Anticommutation bounds for the Kitaev–Ising model on a 16-site fragment of the honeycomb lattice

With Pauli matrices X, Y, Z on 16 sites, H is the sum of
ZᵢZⱼ + 3XᵢXⱼ on i–j = 2–5, 3–4, 6–9, 7–8, 10–13, 11–14, 12–15
ZᵢZⱼ + 3YᵢYⱼ on i–j = 1–4, 5–8, 7–10, 9–12, 13–14, 15–16
4ZᵢZⱼ on i–j = 1–2, 3–6, 4–7, 8–11, 9–10, 13–16
Bound its lowest eigenvalue E₀.

Bounds, including those on the stars' eigenvalues, are rounded outwards (lower ones down, upper ones up). Percentages come from the printed bounds.

The 32 terms alone give E₀ ≥ −13×1 − 13×3 − 6×4 = −76. If strings P anticommute in pairs, (Σ cP)² = Σ c². Split H into such groups, and add up their minima:
  3X₂X₅ + 4Z₁Z₂ ≥ −5
  3X₃X₄ + 3Y₁Y₄ + 4Z₄Z₇ ≥ −√34
  3X₆X₉ + 3Y₉Y₁₂ + 4Z₉Z₁₀ ≥ −√34
  Z₇Z₈ + 3Y₇Y₁₀ ≥ −√10
  3X₇X₈ + 3Y₅Y₈ + 4Z₈Z₁₁ ≥ −√34
  3X₁₀X₁₃ + 3Y₁₃Y₁₄ + 4Z₁₃Z₁₆ ≥ −√34
  3X₁₁X₁₄ + Z₁₃Z₁₄ ≥ −√10
  3X₁₂X₁₅ + 3Y₁₅Y₁₆ ≥ −√18
  the 12 terms left, one by one, ≥ −15
So E₀ ≥ −11×1 − 5 − 4×√34 − 2×√10 − √18 − 4 ≥ −53.892.

Halving some terms between two groups does better:
  3X₂X₅ + 4Z₁Z₂ ≥ −5
  Z₃Z₄ + 1.5Y₁Y₄ ≥ −√3.25
  1.5X₃X₄ + 1.5Y₁Y₄ + 2Z₄Z₇ ≥ −√8.5
  1.5X₃X₄ + 2Z₃Z₆ ≥ −2.5
  Z₆Z₉ + 1.5Y₉Y₁₂ ≥ −√3.25
  1.5X₆X₉ + 1.5Y₉Y₁₂ + 2Z₉Z₁₀ ≥ −√8.5
  1.5X₆X₉ + 2Z₃Z₆ ≥ −2.5
  Z₇Z₈ + 1.5Y₅Y₈ ≥ −√3.25
  1.5X₇X₈ + 1.5Y₅Y₈ + 2Z₈Z₁₁ ≥ −√8.5
  1.5X₇X₈ + 1.5Y₇Y₁₀ + 2Z₄Z₇ ≥ −√8.5
  1.5X₁₀X₁₃ + 1.5Y₇Y₁₀ + 2Z₉Z₁₀ ≥ −√8.5
  1.5X₁₀X₁₃ + 1.5Y₁₃Y₁₄ + 2Z₁₃Z₁₆ ≥ −√8.5
  Z₁₁Z₁₄ + 1.5Y₁₃Y₁₄ ≥ −√3.25
  1.5X₁₁X₁₄ + Z₁₃Z₁₄ ≥ −√3.25
  1.5X₁₁X₁₄ + 2Z₈Z₁₁ ≥ −2.5
  Z₁₂Z₁₅ + 1.5Y₁₅Y₁₆ ≥ −√3.25
  1.5X₁₂X₁₅ + Z₉Z₁₂ ≥ −√3.25
  1.5X₁₂X₁₅ + Z₁₅Z₁₆ ≥ −√3.25
  1.5Y₁₅Y₁₆ + 2Z₁₃Z₁₆ ≥ −2.5
  the 5 terms left, one by one, ≥ −5
So E₀ ≥ −5×1 − 5 − 8×√3.25 − 6×√8.5 − 4×2.5 ≥ −51.916.

Or split H into stars, each with half of each of one site's bonds. Their lowest eigenvalues are at least −3.001 for {1,2,3,6,11,16}, −3.779 for {4,7,8,9,10,13} and −2.68 for {5,12,14,15}, so E₀ ≥ −51.4.

From above, take a stabilizer state with Z₂Z₅ = Z₃Z₄ = Z₆Z₉ = Z₇Z₈ = Z₁₀Z₁₃ = Z₁₁Z₁₄ = Z₁₂Z₁₅ = X₁₂X₁₅ = Z₁Z₄ = Z₅Z₈ = Z₇Z₁₀ = Z₁₃Z₁₄ = Z₁Z₂ = Z₃Z₆ = Z₁₃Z₁₆ = −1. Then Z₄Z₇ = Z₂Z₅·Z₇Z₈·Z₁Z₄·Z₅Z₈·Z₁Z₂ = −1, Z₈Z₁₁ = Z₇Z₈·Z₁₀Z₁₃·Z₁₁Z₁₄·Z₇Z₁₀·Z₁₃Z₁₄ = −1 and Z₉Z₁₀ = Z₂Z₅·Z₃Z₄·Z₆Z₉·Z₇Z₈·Z₁Z₄·Z₅Z₈·Z₇Z₁₀·Z₁Z₂·Z₃Z₆ = −1. The other 14 terms average 0, as each anticommutes with one of these (X₂X₅ with Z₅Z₈, X₃X₄ with Z₁Z₄, X₆X₉ with Z₃Z₆, X₇X₈ with Z₅Z₈, X₁₀X₁₃ with Z₇Z₁₀, X₁₁X₁₄ with Z₁₃Z₁₄, Y₁Y₄ with Z₃Z₄, Y₅Y₈ with Z₂Z₅, …). So E₀ ≤ −6×4 − 3 − 11×1 = −38.

A Lanczos vector on 65,536 states certifies E₀ ≤ −45.95315. Relative to that upper bound, the groups are 13% off, the stars 12% and the stabilizer state 17%. A moment bound minimizes ⟨H⟩ requiring only ⟨O†O⟩ ≥ 0, for O in the span of 1 and:
  the 48 single Paulis (202 moments after symmetry): no gain over −76
  the 32 terms, knowing only which anticommute (Lovász): E₀ ≥ −50.252, 9.4% off
  the terms, with their true products (480 moments, 0.1 s): E₀ ≥ −50.252, 9.4% off
  + all strings on a site or bond (1747 moments, 2 s): E₀ ≥ −47.353, 3.0% off
  + products of touching terms (3792 moments, 14 s): E₀ ≥ −46.298, 0.75% off

Uncertified means of each type of term:
term | Lovász | last relaxation | a ground state
ZZ on 2–5, 3–4, 6–9, … | −0.812 | −0.816 | −0.851
XX | −0.554 | −0.460 | −0.434
ZZ on 1–4, 5–8, 7–10, … | −0.777 | −0.756 | −0.775
YY | −0.573 | −0.437 | −0.406
ZZ on 1–2, 3–6, 4–7, … | −0.748 | −0.772 | −0.788